Where are the electrons of U³³⁺?

The uranium ion U³³⁺ has 59 electrons and a fixed nucleus, with H = Σᵢ(−½∇ᵢ² − 92/rᵢ) + W (continuum, nonrelativistic, atomic units), where W sums 1/rᵢⱼ over 1711 pairs. Let n count the electrons within R of the nucleus. Bound ⟨n⟩ in an exact ground state, of energy E, for R = 0.022, 0.075, 0.2, 0.36 and 0.6 bohr.

Bounds are rounded outwards (lower ones down, upper ones up). The gap and percentages come from the printed numbers.

The Hartree–Fock determinant [Kr] 4d¹⁰ 4f¹³ ²F° gives E ≤ −25155. So for any number t, a lower bound L on H + tn gives, in the ground state, t⟨n⟩ ≥ L − E ≥ L + 25155. Smearing the 59 electrons to Gaussians of width s lowers their repulsion, and their difference from a screening charge (charges q shaped like exp(−r²/a²)) has a positive Coulomb energy. Dropping that square gives Onsager's inequality W ≥ Σᵢu(rᵢ) − D, with u(r) = maxₛ[Σq erf(r/√(a² + s²))/r − 1/(√(2π)s)] and D = ΣΣqq′/√(π(a² + a′²)). That leaves independent electrons, whose lowest levels we add up. At t = 0, (q, a) = (1.7, 0.016), (5.5, 0.044), (15.5, 0.11), (36.1, 0.29) gives D ≤ 7353.12 (the unrounded sum of self-energies near 72.1, 274, 871, 1793 and cross terms near 225, 267, 238, 812, 764, 2036). At a few radii, with one term for each Gaussian and the smeared electron's self-energy last, adding the terms as rounded:

r | best s | u(r) | screened charge 92 − ru
0.01 | 0.011 | 91 + 135 + 158 + 140 − 36 = 488 | 87.1
0.02 | 0.014 | 69 + 126 + 156 + 140 − 28 = 463 | 82.7
0.05 | 0.023 | 33.6 + 93.0 + 145.9 + 138.7 − 17.3 = 393.9 | 72.3
0.1 | 0.036 | 17.0 + 54.3 + 120.6 + 134.1 − 11.1 = 314.9 | 60.5
0.2 | 0.062 | 8.5 + 27.5 + 75.6 + 119.1 − 6.4 = 224.3 | 47.1
0.5 | 0.15 | 3.40 + 11.00 + 31.00 + 70.01 − 2.66 = 112.75 | 35.6
1 | 0.40 | 1.70 + 5.50 + 15.49 + 35.95 − 1.00 = 57.64 | 34.4

Lower bounds on the filled levels of −½∇² − 92/r + u are 1s² −3760.60, 2s² −689.23, 2p⁶ −670.04, 3s² −203.41, 3p⁶ −193.67, 3d¹⁰ −175.06, 4s² −78.36, 4p⁶ −73.75, 4d¹⁰ −65.05, 4f¹³ −53.03, so E ≥ −18178.45 − 7353.12 ≥ −25532. That gap, 377 or 1.5% of the upper bound's size, gets divided by t, so t can't be small, while a large t distorts the atom.

The term tn is a barrier of radius R for t > 0, which bounds the count from below, and a well for t < 0, which bounds it from above. The screening is refitted each time. The table has the best t tried from a round series, and, if that gives information, a smaller and a larger one.

R | t | L | count
0.022 | 1000 | −23621 | ≥ 1.5
0.022 | 2000 | −21941 | ≥ 1.6
0.022 | 5000 | −18723 | ≥ 1.2
0.022 | −700 | −27017 | ≤ 2.7
0.022 | −1500 | −28886 | ≤ 2.5
0.022 | −3000 | −33078 | ≤ 2.7
0.075 | 150 | −24075 | ≥ 7.2
0.075 | 300 | −22742 | ≥ 8.0
0.075 | 700 | −19931 | ≥ 7.4
0.075 | −150 | −27126 | ≤ 13.2
0.075 | −300 | −28878 | ≤ 12.5
0.075 | −700 | −34469 | ≤ 13.4
0.2 | 70 | −23634 | ≥ 21.7
0.2 | 150 | −21735 | ≥ 22.8
0.2 | 300 | −19316 | ≥ 19.4
0.2 | −50 | −27026 | ≤ 37.5
0.2 | −100 | −28675 | ≤ 35.2
0.2 | −200 | −32469 | ≤ 36.6
0.36 | 30 | −24239 | ≥ 30.5
0.36 | 70 | −22810 | ≥ 33.5
0.36 | 150 | −20386 | ≥ 31.7
0.36 | −50 | −28053 | ≤ 58.0
0.36 | −100 | −30791 | ≤ 56.4
0.36 | −200 | −36478 | ≤ 56.7
0.6 | 20 | −24382 | ≥ 38.6
0.6 | 50 | −22884 | ≥ 45.4
0.6 | 100 | −21090 | ≥ 40.6
0.6 | −1000 | −84472 | ≤ 59.4 (no information)

For the barrier of height 70 and radius 0.36, (q, a) = (1.5, 0.015), (5.5, 0.042), (16.3, 0.11), (35.7, 0.42) gives D ≤ 6018.77 and, per electron, the lower bounds 1s² −3728.95, 2s² −656.48, 2p⁶ −637.69, 3s² −163.91, 3p⁶ −154.87, 3d¹⁰ −138.03, 4s² −66.56, 4p⁶ −61.92, 4d¹⁰ −52.93, 4f¹³ −40.17, so H + tn ≥ −16790.49 − 6018.77 ≥ −22810. Hence ⟨n⟩ ≥ (−22810 + 25155)/70 ≥ 33.5. Keeping the screening of t = 0 would give only 31.0.

For the well of depth 100 and radius 0.36, (q, a) = (1.5, 0.015), (4.3, 0.039), (10.7, 0.086), (42.7, 0.22) gives D ≤ 8455.40 and, per electron, the lower bounds 1s² −3827.09, 2s² −759.56, 2p⁶ −739.56, 3s² −281.73, 3p⁶ −271.31, 3d¹⁰ −251.00, 4s² −138.77, 4p⁶ −135.53, 4d¹⁰ −130.30, 4f¹³ −125.31, so H + tn ≥ −22334.73 − 8455.40 ≥ −30791. Hence ⟨n⟩ ≤ (−30791 + 25155)/(−100) ≤ 56.4. Keeping the screening of t = 0 would give only 57.2.

Taking the best rows, and that the count lies between 0 and 59:

R | subshells with ⟨r⟩ < R | determinant's count | certified count | enclosed charge 92 − ⟨n⟩
0.022 | 1s | 2.0 | 1.6 to 2.5 | 89.5 to 90.4
0.075 | 1s 2s 2p | 10.1 | 8.0 to 12.5 | 79.5 to 84.0
0.2 | 1s 2s 2p 3s 3p 3d | 28.2 | 22.8 to 35.2 | 56.8 to 69.2
0.36 | 1s 2s 2p 3s 3p 3d 4s 4p 4d 4f | 45.7 | 33.5 to 56.4 | 35.6 to 58.5
0.6 | 1s 2s 2p 3s 3p 3d 4s 4p 4d 4f | 58.0 | 45.4 to 59.0 | 33.0 to 46.6

The intervals span 45%, 45%, 44%, 50% and 23% of the determinant's counts. On average at most 13.6 electrons lie beyond 0.6 bohr.